Certified bond orders and spin densities of the cinnamyl radical in the Hubbard model

The molecule is C₉H₉, with the SMILES [CH2]C=Cc1ccccc1. Its nine carbons, numbered in that order, have one π orbital each, and the nine bonds are 1–2–…–9 and 4–9. The Hamiltonian is H = −t Σ hᵢⱼ + U Σ nᵢ↑nᵢ↓, where hᵢⱼ = Σσ (c†ᵢσ cⱼσ + h.c.) hops along a bond. Here t = 1 and U = 1.5, so energies are in units of t.

Consider the lowest state of this finite lattice model with nine π electrons and total spin S = Sᶻ = 1/2, or the equal mixture if there are several. We bound its expectation values of 12 local operators X, such as h₁₂, Sᶻ₁, n₁↑n₁↓ and S₁·S₂. A bond's order is ⟨hᵢⱼ⟩/2.

Bounds are rounded outwards (lower ones down, upper ones up). Ratios and percentages come from the printed numbers.

The Hückel levels are ±2.149, ±1.543, ±1 (twice) and 0, so nine free electrons leave an open shell, with one in the orbital at 0. Atom by atom, the frontier orbital is (0.60, 0, −0.60, 0, 0.30, 0, −0.30, 0, 0.30) at 0. A Lanczos vector of spin 1/2 over 15,876 determinants shows that the lowest doublet has ⟨H⟩ ≤ −8.4761, against −8.1598 for the best determinant found, a correlation energy of 0.3163. So that doublet's ⟨X⟩ lies between the least and greatest values over all moments that obey its ceiling on ⟨H⟩, make ⟨A†B⟩ a positive semidefinite matrix, and have ⟨A†Z⟩ = 0 for Z = Σnᵢ − 9 and the total Sᶻ − 1/2 and S⁺. They are also invariant under particle–hole conjugation and the symmetry (5↔9, 6↔8). A and B run over 1, cᵢσ, nᵢ, nᵢ↑nᵢ↓, cᵢ↑cᵢ↓ and the spins Sᵢ and the families below, together with adjoints, spin-rotated images and i ↔ j.

level | added | moments | ⟨H⟩ ≥ | room under the ceiling | room/correlation energy | seconds for all X
1 | nᵢ↓cᵢ↑ on the 9 atoms | 274 | −8.6811 | 0.2050 | 65% | 2.4
2 | Sᶻᵢcⱼ↑ + S⁻ᵢcⱼ↓ on the 9 bonds | 506 | −8.5662 | 0.0901 | 28% | 6.5
3 | Sᶻᵢcₖ↑ + S⁻ᵢcₖ↓ on the 10 pairs i, k two bonds apart; c†ⱼ↓cᵢ↑cᵢ↓ on the 9 bonds; nᵢcⱼ↑ on the 9 bonds | 1929 | −8.5023 | 0.0262 | 8.3% | 120
4 | stationarity conditions, ⟨[H, A†B]⟩ = 0, true of any eigenstate, for A and B of the form cᵢ↑ or nᵢ↓cᵢ↑ | 1929 | −8.4984 | 0.0223 | 7.1% | 130

Each end of each interval on ⟨X⟩ has its own verified certificate.

X | free electrons | level 1 | level 2 | level 3 | level 4 | symmetry-averaged trial state
h₁₂ | 1.550 | [0.74, 1.88] | [0.98, 1.78] | [1.205, 1.647] | [1.371, 1.514] | 1.448
h₂₃ | 1.195 | [0.52, 1.69] | [0.74, 1.56] | [0.938, 1.395] | [1.102, 1.233] | 1.179
h₃₄ | 1.032 | [0.37, 1.50] | [0.57, 1.34] | [0.738, 1.159] | [0.869, 1.025] | 0.940
h₄₅ | 1.127 | [0.74, 1.33] | [0.89, 1.28] | [1.014, 1.217] | [1.083, 1.161] | 1.132
h₅₆ | 1.386 | [0.93, 1.60] | [1.10, 1.52] | [1.218, 1.428] | [1.286, 1.364] | 1.332
h₁₂ − h₃₄ | 0.518 | [−0.31, 1.20] | [−0.04, 0.97] | [0.220, 0.761] | [0.411, 0.575] | 0.508
Sᶻ₁ | 0.182 | [−0.13, 0.44] | [0.00, 0.38] | [0.113, 0.319] | [0.187, 0.250] | 0.230
Sᶻ₂ | 0.000 | [−0.22, 0.23] | [−0.20, 0.13] | [−0.135, 0.042] | [−0.067, −0.028] | −0.052
n₁↑n₁↓ | 0.217 | [0.02, 0.29] | [0.066, 0.225] | [0.1004, 0.1859] | [0.1318, 0.1541] | 0.1427
n₄↑n₄↓ | 0.250 | [0.09, 0.32] | [0.144, 0.268] | [0.1745, 0.2395] | [0.1982, 0.2219] | 0.2100
S₁·S₂ | −0.225 | [−0.62, 0.62] | [−0.47, −0.13] | [−0.399, −0.216] | [−0.336, −0.284] | −0.310
S₃·S₄ | −0.100 | [−0.59, 0.59] | [−0.30, 0.01] | [−0.207, −0.056] | [−0.165, −0.085] | −0.120

Level 3 proves that bond 1–2 has a higher order than 3–4 and that the interaction lowers ⟨n₁↑n₁↓⟩. Level 4 proves that the interaction lowers ⟨S₁·S₂⟩ and that the spin density on atom 2 is negative. Subtracting level 4's intervals of h₁₂ and h₃₄ would give [0.346, 0.645], 1.82 times as wide as bounding the difference itself. Stationarity narrows the intervals by 47% for S₃·S₄ up to 78% for Sᶻ₂.

A worse trial state raises the ceiling. At level 3 the interval for h₃₄ then grows like this:

ceiling raised by | room | interval | width/√room
0 | 0.0262 | [0.738, 1.159] | 2.6
0.03 | 0.0562 | [0.636, 1.250] | 2.6
0.08 | 0.1062 | [0.515, 1.354] | 2.6
0.4 | 0.4262 | [0.062, 1.682] | 2.5

From the first row to the third, the width goes as the room to the power 0.49, near the ½ expected if the least energy at fixed ⟨X⟩ is quadratic in ⟨X⟩.